Shooting with a truncated series for a Coulomb-plus-quartic potential in three dimensions

(a) A particle in three dimensions has H = −∇² + V with V = r⁴/4 − 6/r (ħ²/2m = 1). E₀ is its lowest energy. Enclose E₀ with a few terms of a Taylor series.
(b) As in (a), with V = 2r⁴ − 6/r.
(c) As in (a), with V = 9r⁴ − 6/r.

(a) The ground state has no node, so work among radial states. Here ∇²ψ = ψ″ + 2ψ′/r, with weight r².

Solve (H − E)Pφ = 0 by a series P = Σcₙrⁿ with c₀ = 1, and cut it off, leaving (H − E)Pφ = Rφ. If P > 0 and R ≥ 0, Barta's inequality gives E₀ ≥ E. If R ≤ 0 up to a first zero of P, then Pφ cut off there is a trial state, and E₀ ≤ E.

With E = −9 and φ = e^(−3r), n(n + 1)cₙ = (6n − 6)cₙ₋₁ + (1/4)cₙ₋₆. So c₁ = 0/2 = 0 and c₂ = 0/6 = 0. Stopping there,
  P = 1 > 0
  R = r⁴/4 ≥ 0
so E₀ ≥ −9.

With E = −89/10 and φ = e^(−5r/2), n(n + 1)cₙ = (5n − 6)cₙ₋₁ + (53/20)cₙ₋₂ + (1/4)cₙ₋₆. So c₁ = (−1)/2 = −1/2, c₂ = (−2 + 53/20)/6 = 13/120 and c₃ = (39/40 − 53/40)/12 = −7/240. Stopping there,
  P(3) = 1 − 3/2 + 39/40 − 63/80 < 0
  −R = 7r⁷/960 − 13r⁶/480 + r⁵/8 − r⁴/4 + 371r³/4800 + 97r²/800 = (7/960)r⁵(r − 13/7)² + r²(r − 3/2)²(671r/6720 + 111/2240) + 173r³/134400 + 437r²/44800 ≥ 0 up to r = 3
so E₀ ≤ −89/10 = −8.9.

So −9.000 ≤ E₀ ≤ −8.900, a gap of 1.1% of the kinetic energy (9.23). Numerically (uncertified) E₀ ≈ −8.9367. On the same scale the lower bound misses it by 0.69%, and the upper by 0.40%.

(b) With E = −9 and φ = e^(−3r), n(n + 1)cₙ = (6n − 6)cₙ₋₁ + 2cₙ₋₆. So c₁ = 0/2 = 0 and c₂ = 0/6 = 0. Stopping there,
  P = 1 > 0
  R = 2r⁴ ≥ 0
so E₀ ≥ −9.

With E = −42/5 and φ = e^(−5r/2), n(n + 1)cₙ = (5n − 6)cₙ₋₁ + (43/20)cₙ₋₂ + 2cₙ₋₆. So c₁ = (−1)/2 = −1/2, c₂ = (−2 + 43/20)/6 = 1/40 and c₃ = (9/40 − 43/40)/12 = −17/240. Stopping there,
  P(2) = 1 − 1 + 1/10 − 17/30 < 0
  −R = 17r⁷/120 − r⁶/20 + r⁵ − 2r⁴ + 731r³/4800 + 2251r²/2400 = r³(r − 1)²(17r²/120 + 7r/30 + 53/40) + (5/12)r²(r − 3/2)² + 371r³/4800 + r²/2400 ≥ 0 up to r = 2
so E₀ ≤ −42/5 = −8.4.

With E = −17/2 and φ = e^(−3r), n(n + 1)cₙ = (6n − 6)cₙ₋₁ − (1/2)cₙ₋₂ + 2cₙ₋₆. So c₁ = 0/2 = 0, c₂ = (−1/2)/6 = −1/12, c₃ = (−1)/12 = −1/12 and c₄ = (−3/2 + 1/24)/20 = −7/96. Stopping there,
  P(2) = 1 − 1/3 − 2/3 − 7/6 < 0
  −R = 7r⁸/48 + r⁷/6 + r⁶/6 − 391r⁴/192 + 41r³/24 = r³(r − 1)²(7r³/48 + 11r²/24 + 15r/16 + 17/12) + r³(7/24 − 9r/64) ≥ 0 up to r = 2
so E₀ ≤ −17/2 = −8.5.

So −9.00 ≤ E₀ ≤ −8.50, a gap of 4.9% of the kinetic energy (10.2). Numerically (uncertified) E₀ ≈ −8.614. On the same scale the lower bound misses it by 3.8%, and the upper bounds −8.40 and −8.50 by 2.1% and 1.1%.

(c) With E = −17/2 and φ = e^(−9r/2), n(n + 1)cₙ = (9n − 6)cₙ₋₁ − (47/4)cₙ₋₂ + 9cₙ₋₆. So c₁ = 3/2 and c₂ = (18 − 47/4)/6 = 25/24. Stopping there,
  P = 25r²/24 + 3r/2 + 1 > 0
  R = 75r⁶/8 + 27r⁵/2 + 9r⁴ − 1175r²/96 + 17r/4 = r²(r − 1/2)²(75r²/8 + 183r/8 + 945/32) + (381/16)r(r − 5/12)² + 85r²/384 + 89r/768 ≥ 0
so E₀ ≥ −17/2 = −8.5.

With E = −7 and φ = e^(−2r), n(n + 1)cₙ = (4n − 6)cₙ₋₁ + 3cₙ₋₂ + 9cₙ₋₆. So c₁ = (−2)/2 = −1, c₂ = (−2 + 3)/6 = 1/6 and c₃ = (1 − 3)/12 = −1/6. Stopping there,
  P(3/2) = 1 − 3/2 + 3/8 − 9/16 < 0
  −R = 3r⁷/2 − 3r⁶/2 + 9r⁵ − 9r⁴ + r³/2 + 7r²/6 = r²(r − 2/3)²(3r³/2 + r²/2 + 9r + 21/8) + 11r⁴/72 ≥ 0 up to r = 3/2
so E₀ ≤ −7.

With E = −15/2 and φ = e^(−9r/2), n(n + 1)cₙ = (9n − 6)cₙ₋₁ − (51/4)cₙ₋₂ + 9cₙ₋₆. So c₁ = 3/2, c₂ = (18 − 51/4)/6 = 7/8, c₃ = (147/8 − 153/8)/12 = −1/16, c₄ = (−15/8 − 357/32)/20 = −417/640 and c₅ = (−16263/640 + 51/64)/30 = −5251/6400. Stopping there,
  P(2) = 1 + 3 + 7/2 − 1/2 − 417/40 − 5251/200 < 0
  −R = 47259r⁹/6400 + 3753r⁸/640 + 9r⁷/16 − 63r⁶/8 − 613401r⁵/25600 + 282561r⁴/12800 = r⁴(r − 1)²(47259r³/6400 + 8253r²/400 + 220437r/6400 + 26813/3200) + 32r⁴(r − 13/20)² + r⁴(2253/12800 − 1181r/25600) ≥ 0 up to r = 2
so E₀ ≤ −15/2 = −7.5.

So −8.50 ≤ E₀ ≤ −7.50, a gap of 8.4% of the kinetic energy (11.9). Numerically (uncertified) E₀ ≈ −7.812. On the same scale the lower bound misses it by 5.8%, and the upper bounds −7.00 and −7.50 by 6.8% and 2.6%.